Weighted clusters for the spin-1 Heisenberg model on a bond-depleted face-centred cubic lattice, J = (1, 0.3, 0.2, 1)

Spins 1 sit on an infinite face-centred cubic lattice with 1/9 of its bonds removed. Its 3D cell has three sites (A, B1, B2), and B1(−1,0,0) is B1 shifted by (−1,0,0) cells. Each cell's 16 bonds form four symmetry classes:
class 1, J₁ = 1: A–B1, A–B1(−1,0,0), A–B1(0,−1,0), A–B1(−1,−1,0), A–B2, A–B2(1,0,0), A–B2(0,−1,0), A–B2(1,−1,0) (making sheets)
class 2, J₂ = 0.3: B1–B2(0,0,−1), B1–B2(1,0,−1), B1–B2(0,−1,−1), B1–B2(1,−1,−1) (making sheets)
class 3, J₃ = 0.2: A–A(1,0,0), A–A(0,1,0) (making sheets)
class 4, J₄ = 1: B1–B1(0,1,0), B2–B2(1,0,0) (making chains)
H = Σ J Sᵢ·Sⱼ counts each bond once, with ħ = 1. Bound the ground-state energy per site, e.

Bounds are rounded outwards (lower ones down, upper ones up). Gaps and percentages come from the printed numbers.

Let c₁, c₂, c₃, c₄ be the means of ⟨S·S⟩ over each class. Then e = (8/3)c₁ + 0.4 c₂ + (2/15)c₃ + (2/3)c₄. Adding angular momenta shows −c₃ ≥ −1 on a bond, 8c₁ ≥ −9 on an eight-arm star, 4c₂ + 2c₄ ≥ −4 on a tetrahedron (B1, B1(0,1,0), B2(0,0,−1), B2(1,0,−1)) and 4c₁ + c₃ + c₄ ≥ −4 on a tetrahedron (A, B1, A(1,0,0), B1(0,−1,0)). Multiplying by 1/3, 0.1, 0.1 and 7/15 and summing gives e ≥ −3.5000.

Any state bounds e from above. These repeat a unit along the given cell vectors, perhaps with commuting or disjoint gates on top, so that interval arithmetic can evaluate them on the infinite lattice.
optimized unit | repeated by | e ≤
six unentangled spins | (1,1,2) (1,0,0) (0,1,0) | −2.2666
six spins with 32 commuting gates exp(−iθSᶻSᶻ), one a bond, in local axes | (1,1,2) (1,0,0) (0,1,0) | −2.5160
two 6-site clusters | (1,1,2) (1,1,0) (1,−1,0) | −2.3932
two 6-site clusters joined by four 3-site gates | (1,1,2) (1,1,0) (1,−1,0) | −2.4569

For Anderson's cluster bound, spread one cell's total couplings, 8 for c₁, 1.2 for c₂, 0.4 for c₃ and 2 for c₄, over the matching terms in a cluster, to make an operator W. Averaged over its symmetry copies, ⟨W⟩ = 3e in the ground state, so e ≥ λ/3 for its lowest eigenvalue λ. The weights can be tuned, and other terms added with weights that cancel over equivalent places, since neither changes that average. These are five of 38 clusters tried with tuned weights, each the best trade-off of bound and simplicity in its size range, except IV, picked as a weaker contrast:
I, a class-4 bond with four of its 14 neighbours: B1, B1(0,1,0), A(0,1,0), A(1,1,0), B2(0,0,−1), A
II, B1 with six of its ten neighbours: B1, A, A(1,0,0), B1(0,−1,0), A(0,1,0), A(1,1,0), B2(0,−1,−1)
III, a triangle with five of its 22 neighbours: A, B1, A(1,0,0), B1(0,−1,0), A(0,1,0), A(1,1,0), B2(0,−1,−1), B2(1,−1,−1)
IV, a tetrahedron with four of its 24 neighbours: B1, B1(0,1,0), B2(0,0,−1), B2(1,0,−1), A(0,1,0), A(0,0,−1), A(1,1,0), A(0,1,−1)
V, a triangle with seven of its 22 neighbours: A, B1, A(1,0,0), B1(0,−1,0), B2(1,0,0), B1(0,1,0), A(0,1,0), A(1,1,0), B2(0,−1,−1), B2(1,−1,−1)

The table has certified lower bounds on e, with the number of free weights in brackets. The gap is from a row's best bound to the best trial state's energy, relative to that energy's magnitude, 2.5160.
cluster | sites | bonds by class | equal weights | tuned weights | added pair terms | added four-site terms | gap | seconds
I | 6 | 5+2+2+1 | −3.2866 | −3.1238 (6) | −3.1230 (12) | −3.1206 (18) | 24% | 0.3
II | 7 | 6+2+4+1 | −3.1932 | −2.9841 (9) | −2.9832 (22) | −2.9816 (51) | 19% | 1
III | 8 | 6+4+4+2 | −3.7383 | −2.9332 (6) | −2.9315 (12) | −2.9273 (24) | 16% | 2
IV | 8 | 8+4+2+2 | −3.3618 | none free | none free | none free | 34% | 0.1
V | 10 | 12+4+4+3 | −3.3673 | −2.8843 (10) | −2.8832 (24) | not run | 15% | 31
On V, tuned weights close 57% of the gap from −3.3673 and added pair terms 0.13%. The 7 sites of II beat the 8 of IV by 0.3802.

Number the sites of V from 1 to 10. Each row's terms share its weight evenly.
for | terms | equal weight | mean in a ground state of that W | tuned weight
c₁ | 1–2, 2–3 | 4/3 | −1.189 | 2.674
c₁ | 1–4, 3–4 | 4/3 | −1.482 | 0.983
c₁ | 1–5, 3–5 | 4/3 | −1.189 | 0.49
c₁ | 2–7, 2–8 | 4/3 | −1.189 | 2.574
c₁ | 5–7, 5–8 | 4/3 | −1.189 | 0.452
c₁ | 6–7, 6–8 | 4/3 | −1.482 | 0.827
c₂ | 2–9, 2–10 | 0.6 | 0.000 | 1.11
c₂ | 4–9, 4–10 | 0.6 | 0.000 | 0.09
c₃ | 1–3 | 0.1 | 1.000 | 0.856
c₃ | 1–7, 3–8 | 0.2 | 0.768 | −1.301
c₃ | 7–8 | 0.1 | 1.000 | 0.845
c₄ | 2–4 | 2/3 | 0.877 | 0.984
c₄ | 2–6 | 2/3 | 0.877 | 0.779
c₄ | 9–10 | 2/3 | −2.000 | 0.237
Equal weights let c₄ be −2.000 on 9–10 but 0.877 on the equivalent 2–4. Tuning gives these two terms the weights 0.24 and 0.98, and both means become 0.797 in a mixture of the tuned W's lowest states. For total Sᶻ = 1, 2, 3, 4, 5, W's lowest levels are −8.6533, −8.6533, −8.6533, −8.6213, −8.4516, and no other sector goes below the least of them. With these rounded weights, interval Cholesky factorization proves W ≥ −8.6533, so e ≥ −2.8845. The table's −2.8843 comes from a separate certificate, with the weights tuned to seven decimals.

The best lower bound is the table's entry for V with added pair terms, whose certificate isn't printed. So −2.8832 ≤ e ≤ −2.5160, which is 0.2494 to 0.6166 below the unentangled state's −2.2666.
uncertified mean | optimum of cluster V | best trial state | difference × coefficient in e
c₁ | −1.1956 | −1.0816 | 0.3040
c₂ | −0.9062 | −1.0004 | −0.0377
c₃ | 0.9596 | 0.9398 | −0.0026
c₄ | 0.8093 | 0.9645 | 0.1035
The last column adds up to 0.3672, which is cluster V's gap.

Retuning cluster III, without added terms, at other values of J₂ gives these bounds, beside its uncertified means:
J₂ | e ≥ | c₁ | c₂ | c₃ | c₄
−0.3 | −2.9730 | −1.22 | 0.88 | 0.97 | 0.77
−0.1 | −2.7498 | −1.19 | 0.78 | 0.92 | 0.59
0.1 | −2.7328 | −1.17 | −0.66 | 0.90 | 0.54
0.5 | −3.1728 | −1.19 | −0.96 | 0.96 | 0.78
0.7 | −3.4405 | −1.19 | −1.04 | 0.97 | 0.86
1.1 | −4.0308 | −1.16 | −1.16 | 0.99 | 0.94
Used as a trial state at another J₂, the original ground state has energy e + ((4/3)c₂)(J₂ − 0.3), which can't be below that row's bound. Since e ≤ −2.5160, J₂ = 1.1 gives c₂ ≥ (−4.0308 + 2.5160)/(16/15) ≥ −1.421 and J₂ = −0.1 gives c₂ ≤ (−2.7498 + 2.5160)/(−8/15) ≤ 0.439.